The size of the ground state of a power plus a logarithm, from energies alone

In the continuum in three dimensions, H = −∇² + V(r) (ħ = 1, mass ½), with V(r) = ln r − 0.2/r. Without its wavefunction, bound the ground state's kinetic energy ⟨T⟩, ⟨r²⟩, ⟨1/r⟩, the probability P of r < 3, and the polarizability α, defined by the second-order shift −½αF² under a potential Fz. Each gap is relative to the middle of its interval.

Bounds are rounded outwards (lower ones down, upper ones up), and the least transition energy Δ is rounded down. Gaps and other percentages come from the printed numbers.

Validated node counts give 0.9010717 < E < 0.9010718 for the ground state, and put the lowest p level above 1.5701087. So every dipole transition costs at least Δ = 0.669036. The Thomas–Reiche–Kuhn sum Σ(Eₙ − E)|⟨n|z|0⟩|² = 1 then gives ⟨r²⟩ ≤ 3/Δ ≤ 4.4841 and ⟨T⟩ ≥ 3Δ/4 ≥ 0.50177 (Bertlmann–Martin).

For any f, the ground-state energy E(δ) of H + δf is concave in δ, with slope ⟨f⟩ at 0. So ⟨f⟩ lies between (E(δ) − E)/δ and (E − E(−δ))/δ, which need only lower bounds on E(±δ) and the upper bound on E. A numerical wavefunction was used to choose the size of δ, but any δ gives valid bounds.

For f = T, which changes the mass:
δ | E(δ) above | lower | E(−δ) above | upper | gap
0.1 | 0.95563 | 0.545 | 0.84033 | 0.608 | 11%
0.02 | 0.912437 | 0.568 | 0.889460 | 0.581 | 2.3%
0.004 | 0.9033641 | 0.5730 | 0.8987695 | 0.5756 | 0.45%

For f = r², H − δf is unbounded below, which gives no upper bound:
δ | E(δ) above | lower
0.02 | 0.97931 | 3.91
0.004 | 0.9177090 | 4.159
0.0008 | 0.9044482 | 4.220

For f = 1/r:
δ | E(δ) above | lower | E(−δ) above | upper | gap
0.1 | 0.97403 | 0.729 | 0.82536 | 0.758 | 3.9%
0.02 | 0.9158806 | 0.7404 | 0.8861530 | 0.7460 | 0.75%
0.004 | 0.9040423 | 0.7426 | 0.8980968 | 0.7438 | 0.16%

For P, f is 1 inside r = 3 and 0 outside:
δ | E(δ) above | lower | E(−δ) above | upper | gap
0.1 | 0.98909 | 0.880 | 0.81154 | 0.896 | 1.8%
0.02 | 0.9188070 | 0.8867 | 0.8832769 | 0.8898 | 0.35%
0.004 | 0.9046236 | 0.88795 | 0.8975175 | 0.88858 | 0.071%

From ⟨T⟩ ≤ 0.5756, Heisenberg's inequality gives ⟨r²⟩ ≥ 2.25/⟨T⟩ ≥ 3.9089, and its Coulomb version gives ⟨1/r⟩ ≤ √⟨T⟩ ≤ 0.75869. The first is exact for a Gaussian and the second for an exponential. At the uncertified true values, ⟨T⟩ ≈ 0.57432, ⟨r²⟩ ≈ 4.2367 and ⟨1/r⟩ ≈ 0.74318, these two inequalities miss by 7.5% and 2.0%, while the sum rule misses ⟨r²⟩ by 5.8% and ⟨T⟩ by 13%.

Altogether 4.22 ≤ ⟨r²⟩ ≤ 4.4841. Since α = 2Σ|⟨n|z|0⟩|²/(Eₙ − E), Cauchy–Schwarz with the sum rule gives α ≥ ⟨r²⟩²/4.5 ≥ 3.95 (Kirkwood), and replacing each denominator by Δ gives α ≤ 2⟨r²⟩/(3Δ) ≤ 4.47.

The same steps for other parameters, each with its own small δ:
- V = ln r − 1/r has Δ = 1.0474 and 0.7855 ≤ ⟨T⟩ ≤ 0.9976, so 2.255 ≤ ⟨r²⟩ ≤ 2.865, which miss the uncertified 2.5889 by 13% and 11%. Concavity gives ⟨r²⟩ ≥ 2.577, so 1.47 ≤ α ≤ 1.83.
- V = ln r − 4/r has Δ = 4.1526 and 3.114 ≤ ⟨T⟩ ≤ 4.965, so 0.4531 ≤ ⟨r²⟩ ≤ 0.7225, which miss the uncertified 0.58115 by 22% and 24%. Concavity gives ⟨r²⟩ ≥ 0.5772, so 0.0740 ≤ α ≤ 0.116.
- V = ln r − 15/r has Δ = 43.45 and 32.58 ≤ ⟨T⟩ ≤ 57.48, so 0.03914 ≤ ⟨r²⟩ ≤ 0.06905, which miss the uncertified 0.052193 by 25% and 32%. Concavity gives ⟨r²⟩ ≥ 0.05186, so 0.000597 ≤ α ≤ 0.00106.